Delsarte–Yudin and Cohn–Woo three-point bounds for 26 axes on ℝP⁵ with the Coulomb repulsion 1/r

N = 26 undirected axes in ℝ⁶ act as classical particles. Two at an angle θ have the distance r = sin θ. The energy E sums 1/r over all 325 pairs, and E₀ is its minimum.

Bounds are rounded outwards (lower ones down, upper ones up). The percentages that pairs and triples leave or close come from the printed bounds.

With t = cos²θ, a pair has f(t) = 1/(1 − t)^(1/2). The zonal polynomials of ℝP⁵ are P₁ = (6t − 1)/5, P₂ = (80t² − 48t + 3)/35, P₃ = (112t³ − 120t² + 30t − 1)/21, P₄ = (2304t⁴ − 3584t³ + 1680t² − 240t + 5)/165, … By the addition theorem, each structure factor S_k = 1 + (1/13) Σ_pairs P_k(t) is a sum of squares. For h = Σ c_k P_k,
E = 338 c₀ − 13 h(1) + Σ_pairs (f − h) + 13 Σ_(k≥1) c_k S_k,
so E₀ ≥ 338 c₀ − 13 h(1) if h ≤ f and c₁, c₂, … ≥ 0.

Where should h touch f? The uniform moments are ⟨t^j⟩ = 1/6, 1/16, 1/32, … If S₁ to S_m vanished, a particle's 25 partners would have Σ t^j = 26⟨t^j⟩ − 1 = 10/3, 5/8, −3/16, … up to j = m. Rule m, the Gauss or Radau quadrature for these sums, puts w partners at each root t of a polynomial. As f's derivatives are nonnegative, its Hermite interpolant there is an h ≤ f. Each has c_k ≥ 0, and proves E₀ ≥ 13 Σ w f. The last column is the rule's own 1 + Σ w P_(m+1)(t), which no real configuration can make negative. All entries are calculated from the unrounded t and w.
m | polynomial | t (w) | f(t) | lower bound | S_(m+1)
1 | 15t − 2 | 2/15 (25) | 1.074 | 349.10 | −0.41
2 | t(16t − 3) | 0 (7.22), 3/16 (17.78) | 1.000, 1.109 | 350.283 | 1.6
At m = 3, 40t² + 60t − 9 has a root outside (0, 1). Rule 2 has S₄ = 1.0, S₅ = 0.58, S₆ = 1.4, S₇ = 0.75, S₈ = 1.0, and nothing negative up to k = 14, so by duality those degrees add nothing.

For an explicit h of degree 2, round the nodes to 0, 0.2, 0.2 (doubled where h is tangent). Calculated unrounded and shown to 6 decimals, f's divided differences are
order 0: 1, 1.118034, 1.118034
order 1: 0.59017, 0.698771
order 2: 0.543006
h = 1 + 0.59017t + 0.543006t(t − 0.2)
= 1 + 0.481569t + 0.543006t²
= 1.114199 + 0.67281 P₁ + 0.237565 P₂.
Here f − h = t(t − 0.2)² f⁽³⁾(ξ)/6 ≥ 0, h(1) = 2.0246 and E₀ ≥ 350.27.

Could real particles follow rule 2? Call its shells A, B. The polynomials ℓ_a = Σ ℓ_ak P_k that are 1 on shell a and 0 on the others are 0.1111 − 4.4444 P₁, 0.8889 + 4.4444 P₁. Sums of their products would be uniform averages, so a pair in shell c, at t, would carry 26 Σ ℓ_ak ℓ_bk P_k(t)/n_k − ℓ_a(1)δ_bc − ℓ_b(1)δ_ac triangles with the other sides a and b, where n_k = 1, 20 counts harmonics. The table uses the unrounded t and ℓ.
ab on c | Gram determinant (best signs) | count
AA on A | 1 | 3.852
AB on A | 0.813 | 2.37
BB on A | 0.625 | 15.407
AA on B | 0.813 | 0.963
AB on B | 0.625 | 6.259
BB on B | 0.6 | 10.519
The counts aren't all integers.

For three distinct particles x, y, z let u = x·y, v = x·z, p = y·z − uv and q = (1 − u²)(1 − v²). The zonal polynomials of the azimuths about x become Q₀ = 1, Q₁ = p, Q₂ = (5p² − q)/4, Q₃ = (7p³ − 3pq)/4, Q₄ = (21p⁴ − 14p²q + q²)/8, Q₅ = (33p⁵ − 30p³q + 5pq²)/8, … Averaged over triples, for i, j of the parity of k, M_k[i, j] = 24⟨u^i v^j Q_k⟩ + ⟨u^(i+j) (1 − u²)^k⟩ is positive semidefinite, by the same addition theorem, and the Gram determinant requires q ≥ p². A semidefinite program adds this up to total degree D, and interval arithmetic verifies its bound.
D | moments | nearest shells t (w) with w > 0.06, uncertified | lower bound | seconds
8 | 14 | 0 (7.2), 0.19 (17.8) | no gain | 0.1
12 | 33 | 0 (7.2), 0.19 (17.8) | no gain | 0.2
16 | 63 | 0 (7.2), 0.19 (17.8) | no gain | 0.6
20 | 107 | 0 (7.2), 0.19 (17.8) | no gain | 3.1

The best of 1000 numerical descents has, numerically, 7 kinds of site, with t from 5×10⁻⁵ to 0.302. Its verified energy gives 350.283 ≤ E₀ ≤ 350.385. Random positions average 367.82, so the correlation energy (the amount that the upper bound saves) is 17.44. Pairs alone leave 0.58% of the correlation energy. Triples close 0% of that at D = 8, 0% at D = 12, 0% at D = 16 and 0% at D = 20, leaving 0.58%.